Anticommuting sets for a compass model on two triangles that share a side

Each site has a spin ½ with Pauli matrices X, Y, Z, and a string is a product of these. Enclose the lowest eigenvalue E₀ of
  (a) H = 2X₁X₂ + 2Y₁Y₃ + Z₂Z₃ + 2Y₂Y₄ + 2X₃X₄
  (b) H = Z₁Z₂ + Y₁Y₃ + 2X₂X₃ + Y₂Y₄ + Z₃Z₄

Bounds are rounded outwards (lower ones down, upper ones up). Percentages come from the rounded numbers as printed.

(a) Giving each term its own lowest eigenvalue, E₀ ≥ −9. These terms anticommute:
  X₁X₂ with Y₁Y₃, Z₂Z₃, Y₂Y₄
  Y₁Y₃ with Z₂Z₃, X₃X₄
  Z₂Z₃ with Y₂Y₄, X₃X₄
  Y₂Y₄ with X₃X₄
A sum Σ aP of mutually anticommuting strings squares to Σ a², so it is at least −√(Σ a²). Splitting the terms into such groups,
  2X₁X₂ + Z₂Z₃ + 2Y₁Y₃ ≥ −√(4 + 1 + 4) = −3
  2X₃X₄ + 2Y₂Y₄ ≥ −√(4 + 4) = −2√2
and E₀ ≥ −3 − 2√2 ≥ −5.8285.

Putting a = ⟨P⟩ gives Σ⟨P⟩² ≤ 1 on any such set. These inequalities can be added with weights, even where the sets overlap. The weighted sets
  1 × {X₁X₂, Y₁Y₃, Z₂Z₃}
  1 × {Z₂Z₃, Y₂Y₄, X₃X₄}
add up to ⟨X₁X₂⟩² + ⟨Y₁Y₃⟩² + 2⟨Z₂Z₃⟩² + ⟨Y₂Y₄⟩² + ⟨X₃X₄⟩² ≤ 2. By Cauchy–Schwarz, with each squared coupling divided by its coefficient in that sum,
  ⟨H⟩² ≤ 2·(4 + 4 + 1/2 + 4 + 4) = 33,
so E₀ ≥ −√33 ≥ −5.7446.

For an upper bound, take these blocks side by side (unnormalized, with Z = 1 on ↑):
  5|↑↑⟩ − 3|↑↓⟩ − 3|↓↑⟩ + 5|↓↓⟩ on sites 1 and 3, with ⟨X₁⟩ = ⟨X₃⟩ = −15/17, ⟨Z₃⟩ = 0, ⟨Y₁Y₃⟩ = −8/17
  5|↑↑⟩ + 3|↑↓⟩ + 3|↓↑⟩ + 5|↓↓⟩ on sites 2 and 4, with ⟨X₂⟩ = ⟨X₄⟩ = 15/17, ⟨Z₂⟩ = 0, ⟨Y₂Y₄⟩ = −8/17
A term's mean is the product of its parts' means in the blocks. This gives ⟨H⟩ = 2·(−15/17)·(15/17) + 2·(−8/17) + 2·(−8/17) + 2·(−15/17)·(15/17) = −1444/289 ≤ −4.9965.

Hence −5.7446 ≤ E₀ ≤ −4.9965, a gap of 15% of the trial energy's depth below the spectrum's mean (at 0). Numerically (uncertified) E₀ ≈ −5.74456, so the upper bound has all of the slack, but for rounding.

(b) Term by term, E₀ ≥ −6. These terms anticommute:
  Z₁Z₂ with Y₁Y₃, X₂X₃, Y₂Y₄
  Y₁Y₃ with X₂X₃, Z₃Z₄
  X₂X₃ with Y₂Y₄, Z₃Z₄
  Y₂Y₄ with Z₃Z₄
Grouping the terms,
  Z₁Z₂ + 2X₂X₃ + Y₁Y₃ ≥ −√(1 + 4 + 1) = −√6
  Z₃Z₄ + Y₂Y₄ ≥ −√(1 + 1) = −√2
and E₀ ≥ −√2 − √6 ≥ −3.8638.

The weighted sets
  1 × {Z₁Z₂, Y₁Y₃, X₂X₃}
  1 × {X₂X₃, Y₂Y₄, Z₃Z₄}
add up to ⟨Z₁Z₂⟩² + ⟨Y₁Y₃⟩² + 2⟨X₂X₃⟩² + ⟨Y₂Y₄⟩² + ⟨Z₃Z₄⟩² ≤ 2. By Cauchy–Schwarz,
  ⟨H⟩² ≤ 2·(1 + 1 + 4/2 + 1 + 1) = 12,
so E₀ ≥ −2√3 ≥ −3.4642.

For an upper bound, take these blocks side by side:
  |↑↑↑⟩ − 2|↑↓↓⟩ + |↓↑↓⟩ on sites 1, 2 and 3, with ⟨Y₂⟩ = 0, ⟨Z₃⟩ = ⟨Z₁Z₂⟩ = ⟨X₂X₃⟩ = −2/3, ⟨Y₁Y₃⟩ = −1/3
  |↑⟩ on site 4, with ⟨Y₄⟩ = 0, ⟨Z₄⟩ = 1
This gives ⟨H⟩ = −2/3 − 1/3 + 2·(−2/3) − 2/3 = −3.

Hence −3.4642 ≤ E₀ ≤ −3, a gap of 15% of the trial energy's depth below the spectrum's mean (at 0). Numerically E₀ ≈ −3.4641, so the upper bound has all of the slack, but for rounding.